Proving the ground-state spin of a seven-site cluster with 15 bonds as a hopping varies

The seven sites have one orbital each, and the 15 bonds are 1–2–…–7, 1–4, 1–6, 2–5, 2–7, 3–5, 3–6, 3–7, 4–7 and 5–7. The Hamiltonian is H = −t Σ hᵢⱼ + U Σ nᵢ↑nᵢ↓ + V Σ (nᵢ − 1)(nⱼ − 1), where hᵢⱼ = Σσ (c†ᵢσ cⱼσ + h.c.) hops along a bond. Here t = −1, U = 4 and V = 1.5 on the bonds, so energies are in units of |t|.

Let H(λ) be this Hamiltonian with the hopping on 3–5 multiplied by λ. E(S) is the finite model's lowest energy with six electrons and total spin S. Which spin is lowest at each point of 0.4 ≤ λ ≤ 1?

Lower bounds are rounded down, intervals where the spin is proved are rounded inwards, and those that contain a crossing outwards. Percentages come from the printed intervals.

Values on a grid prove nothing in between, but each E is a minimum of functions linear in λ, and so is concave. It therefore lies above the chord through any two lower bounds, between their points, and below the straight line ⟨H(λ)⟩ of any one trial state, whose slope is that state's hopping energy on the scaled bonds per unit λ. The lower bounds below come from verified Cholesky factorizations (the numbers of multiplets are 490 for S = 0 and 588 for S = 1; 0.9 s in all), and the lines from the lowest state at each point, rounded upwards.

λ | E(0) ≥ | line above E(0) | E(1) ≥ | line above E(1) | other spins ≥
0.4 | −6.8020 | −6.9577 + 0.3895λ | −6.9786 | −7.099 + 0.3012λ | −6.2844
0.65 | −6.8668 | −6.1896 − 1.0416λ | −6.9088 | −7.0758 + 0.257λ | −6.3745
0.682 | −6.9003 | −6.183 − 1.0515λ | −6.9007 | −7.072 + 0.2513λ | −6.3866
1 | −7.2506 | −6.0978 − 1.1526λ | −6.8299 | −7.0208 + 0.1911λ | −6.5149

The lines above E(1) from λ = 0.4 and 0.65 meet at λ ≈ 0.525, at a height of −6.9409. The nearest rival chord, under E(0), is at −6.8344 there and clears both ends too, so S = 1 on that whole interval. Between λ = 1 and 0.682, the chord under E(1) minus the line −6.0978 − 1.1526λ above E(0) goes from 0.4205 to −0.0168268, which gives S = 0 from 1 down to 0.695. The points were chosen one at a time, each near the middle of a long stretch that was still open. Using every interval's chords and the lines from its two ends, they decide this much:

point added | proved | share of the range left open
0.4 and 1 | S = 1 on (0.4, 0.568); S = 0 on (0.7, 1) | 22%
0.65 | S = 1 on (0.4, 0.6809); S = 0 on (0.6833, 1) | 0.40%
0.682 | S = 1 on (0.4, 0.68223); S = 0 on (0.68246, 1) | 0.038%

The triplet and the singlet cross somewhere in 0.68223 ≤ λ ≤ 0.68246. At λ = 0.682 their lines' slopes are 0.2513 and −1.0515, so raising λ favours the singlet.